Handy–Bessis bounds for a linear rotor in the potential −25 cos θ − 3 cos⁴θ, with M = 2

A linear rigid rotor at an angle θ to a field has H = J² + V, with V = −25 cos θ − 3 cos⁴θ, in units of its rotational constant. Its angular momentum about the field is M = 2, and J is not truncated. Bound the lowest level of this sector, E₀.

Bounds, including derived ones, are rounded outwards (lower ones down, upper ones up). Widths and widening factors come from the printed numbers, and keep two significant digits.

Let z = cos θ, with a prime for d/dz. The lowest state has no node, so μₜ = ∫zᵗ Gψ dz, with G = (1 − z²), are the moments of a positive measure. For a test function Gh, (H − E)Gh = GR with
  R = (z² − 1)h″ + 6zh′ + (−3z⁴ − 25z + 6 − E)h.
At E = E₀, ∫GRψ dz = 0. Taking h = zᵗ gives
  −3μₜ₊₄ − 25μₜ₊₁ + [(t + 2)(t + 3) − E]μₜ − t(t − 1)μₜ₋₂ = 0
With μ₀ = 1, in terms of E, μ₁, μ₂ and μ₃,
  μ₄ = (6 − E − 25μ₁)/3
  μ₅ = (12μ₁ − Eμ₁ − 25μ₂)/3
  μ₆ = (−2 + 20μ₂ − Eμ₂ − 25μ₃)/3
  μ₇ = (−150 + 25E + 607μ₁ + 90μ₃ − 3Eμ₃)/9

Their Hankel matrix must be positive, also when weighted by 1 − z². For instance,
  μ₂μ₄ − μ₃² = (6μ₂ − Eμ₂ − 25μ₁μ₂ − 3μ₃²)/3 ≥ 0
  μ₄μ₆ − μ₅² = (−12 + 2E + 50μ₁ + 120μ₂ − 26Eμ₂ + E²μ₂ − 150μ₃ + 25Eμ₃ − 144μ₁² + 24Eμ₁² − E²μ₁² + 100μ₁μ₂ − 25Eμ₁μ₂ + 625μ₁μ₃ − 625μ₂²)/9 ≥ 0
Where that fails, some h has R > 0, which the integral above forbids at E₀. At E = −5.4,
  h = z⁴ + 0.5z² + 0.24z + 0.13
  h′ = 4z³ + z + 0.24
  h″ = 12z² + 1
  R = −3z⁸ − 1.5z⁶ − 25.72z⁵ + 47.01z⁴ − 12.5z³ − 5.3z² + 0.926z + 0.482
R is positive for −1 < z < 1, with minimum 0.12 at z ≈ 0.441. As h > 0 too, the local energy E + R/h exceeds E, and E₀ > −5.4 (Barta).
At E = −4.27,
  h = z⁶ + z⁴ + 1.4z³ + 1.5z² + 0.92z + 0.305
  h′ = 6z⁵ + 4z³ + 4.2z² + 3z + 0.92
  h″ = 30z⁴ + 12z² + 8.4z + 3
  R = −3z¹⁰ − 3z⁸ − 29.2z⁷ + 71.77z⁶ − 27.76z⁵ − 19.645z⁴ + 10.478z³ + 1.405z² − 1.0566z + 0.13235
R is positive for −1 < z < 1, with minimum 0.025 at z ≈ 0.192. Also h > 0, so E₀ > −4.27.
At E = −3.4,
  h = −z⁴ − 2z³ − z² − z − 0.2
  h′ = −4z³ − 6z² − 2z − 1
  h″ = −12z² − 12z − 2
  R = 3z⁸ + 6z⁷ + 3z⁶ + 28z⁵ + 5.2z⁴ − 41.8z³ + 13.6z² + 1.6z + 0.12
R is positive for −1 < z < 1, with minimum 0.079 at z ≈ −0.0481. Here h changes sign at z ≈ −0.232. Kept only where h < 0, so that hR < 0, the test function is a trial state of energy below E, so E₀ < −3.4.
At E = −4.12,
  h = −z⁶ − 2z⁵ − 2z⁴ − 3.7z³ − 3.8z² − 2.54z − 0.733
  h′ = −6z⁵ − 10z⁴ − 8z³ − 11.1z² − 7.6z − 2.54
  h″ = −30z⁴ − 40z³ − 24z² − 22.2z − 7.6
  R = 3z¹⁰ + 6z⁹ + 6z⁸ + 36.1z⁷ − 14.72z⁶ − 62.62z⁵ + 32.459z⁴ + 8.756z³ − 4.156z² − 0.4198z + 0.18204
R is positive for −1 < z < 1, with minimum 0.018 at z ≈ 0.257. Here h changes sign at z ≈ −0.530, so E₀ < −4.12.
The table has the best bounds found as more moments are used, each with an exactly checked h. Diagonalization guides the search for E. The interval's width is relative to the first excitation energy in this sector, E₁ − E₀ ≈ 12.4.

moments up to | matrix size | E₀ | width | seconds
z⁴ | 3 | [−22.1, 28.2] | 4.1 | 0.04
z⁶ | 4 | [−10.1, 1.4] | 0.93 | 0.03
z⁸ | 5 | [−5.1, −3.6] | 0.12 | 0.04
z¹⁰ | 6 | [−4.25, −4.139] | 0.0090 | 0.04
z¹² | 7 | [−4.1861, −4.1804] | 4.6×10⁻⁴ | 0.05
z¹⁴ | 8 | [−4.18314, −4.18288] | 2.1×10⁻⁵ | 0.05
z¹⁶ | 9 | [−4.1830056, −4.1829963] | 7.5×10⁻⁷ | 0.07
z²⁰ | 11 | [−4.1830008, −4.1830006] | 1.6×10⁻⁸ | 0.1

With moments up to z¹⁰: leaving out the matrix weighted by 1 − z² widens the interval to [−154.0, −2.6], by a factor of 1400.

E₀ is concave in the coefficient of z in V, with slope ⟨z⟩. The same method gives E₀ ≥ −4.786363 at −26 and E₀ ≥ −3.587162 at −24. The chords to E₀ ≤ −4.1830006 at −25 put ⟨z⟩ in [0.5958, 0.6034], and diagonalization gives 0.5997.

Perturbation theory about the free rotor multiplies its lowest state by 1 + h₁ + h₂ + …, with
  h₁ = (350z + 6z² + 7z⁴)/84
  h₂ = (9249240z + 315432120z² + 13453440z³ + 172676z⁴ + 12360348z⁵ + 224028z⁶ + 101871z⁸)/42378336
Its partial sums, of the terms as rounded, compare with the best bounds on E₀ as follows.

order | energy term | sum | (sum − nearer bound)/(E₁ − E₀)
0 and 1 | 41/7 ≈ 5.86 | 5.86 | 0.81
2 | ≈ −14.89 | −9.03 | −0.39
3 | ≈ −1.44 | −10.47 | −0.51
4 | ≈ 15.68 | 5.21 | 0.76
5 | ≈ 4.58 | 9.79 | 1.1
6 | ≈ −41.05 | −31.26 | −2.2

Let E* be the lowest level for M = 3. With test functions (1 − z²)^(3/2) h,
  R = (z² − 1)h″ + 8zh′ + (−3z⁴ − 25z + 12 − E)h
  −3μₜ₊₄ − 25μₜ₊₁ + [(t + 3)(t + 4) − E]μₜ − t(t − 1)μₜ₋₂ = 0
  μ₄ = (12 − E − 25μ₁)/3
  μ₅ = (20μ₁ − Eμ₁ − 25μ₂)/3
  μ₆ = (−2 + 30μ₂ − Eμ₂ − 25μ₃)/3
At E = 4.74,
  h = z⁶ + z⁵ + 1.5z⁴ + 2.9z³ + 3.6z² + 2.74z + 0.997
  h′ = 6z⁵ + 5z⁴ + 6z³ + 8.7z² + 7.2z + 2.74
  h″ = 30z⁴ + 20z³ + 18z² + 17.4z + 7.2
  R = −3z¹⁰ − 3z⁹ − 4.5z⁸ − 33.7z⁷ + 49.46z⁶ + 21.54z⁵ − 28.601z⁴ − 1.946z³ + 4.436z² − 0.5126z + 0.03822
R is positive for −1 < z < 1, with minimum 0.016 at z ≈ 0.497. Also h > 0, so E* > 4.74.
At E = 5.3,
  h = −z⁴ − 3z³ − 3z² − 2.5z − 0.84
  h′ = −4z³ − 9z² − 6z − 2.5
  h″ = −12z² − 18z − 6
  R = 3z⁸ + 9z⁷ + 9z⁶ + 32.5z⁵ + 26.82z⁴ − 35.1z³ + 0.4z² + 2.25z + 0.372
R is positive for −1 < z < 1, with minimum 0.076 at z ≈ 0.462. Here h changes sign at z ≈ −0.522, so E* < 5.3.
Moments up to z²⁰ put E* in [4.7971949, 4.7971950], and E* − E₀ in [8.9801955, 8.9801958].